Onsager's bound for 62 ions in a round harmonic trap

62 classical point ions move in three dimensions: 50 of kind A (charge q = 1) and 12 of kind B (charge q = 8). A pair at distance r has the energy qq′/r, and the trap gives each particle qρ²/2, where ρ is its distance from the centre. Enclose the lowest energy E₀.

Bounds are rounded outwards (lower ones down, upper ones up). Gaps come from the printed bounds, and shares of the gap are rounded so that they add up.

Onsager's idea is to smear each charge over a ball of radius a. By Newton's theorem that can only lower the repulsions, and it adds the self-energy 3q²/(5a). The result is a charged fluid, whose energy is convex in its density, so it can't lie below the fluid's equilibrium.

The fluid. A layer that encloses the charge y balances at ρ³ = y, and adds (3/2)(y²)^(1/3) per unit charge, whose integral is 0.9(y⁵)^(1/3). Here y runs from 0 to 146, so ρ runs from 0 to 5.2656 and the energy is 3643.3196.

Smearing also raises a particle's trap energy by (3/10)qa². The two costs are least at a³ = q, when the ball has the fluid's density, and then total 0.9q²/a. The table uses the unrounded a.
kind | a | cost each | cost in all
A | 1 | 0.9 | 45.0000
B | 2 | 28.8 | 345.6000
Subtracting 390.6000 gives E₀ ≥ 3252.71.

The best of 300 numerical descents gives 3252.71 ≤ E₀ ≤ 3255.50. Its particles lie at these ρ:
kind | fluid | crystal | 2a | median distance to the nearest particle of any kind
A | 0.00–5.27 | 3 at 3.08–3.12, 47 at 4.56–4.74 | 2.00 | 1.77
B | 0.00–5.27 | 1 at 0.09, 11 at 3.54–3.63 | 4.00 | 2.55

Overlapping balls account for 13.9% of the gap (uncertified, from unrounded values): 75 AA pairs within 2.00, the closest at 1.58 (0.8%); 101 AB pairs within 3.00, the closest at 2.50 (10.0%) and 36 BB pairs within 4.00, the closest at 3.54 (3.1%). The rest is the smeared crystal's energy above the fluid's. Relative to the correlation energy, 387.8, by which the crystal undercuts the 3643.3196 of the fluid, the gap is 0.72%. Other shapes, each at its best size, do no better:
smearing | lower bound | gap
hollow spheres | 3233.2 | 5.8%
Gaussian clouds | 3239.4 | 4.2%
balls of one radius, 1.776 | 3228.8 | 6.9%

By the virial theorem the trap holds a third of E₀, so in any ground state its energy is between 1084.23 and 1085.17.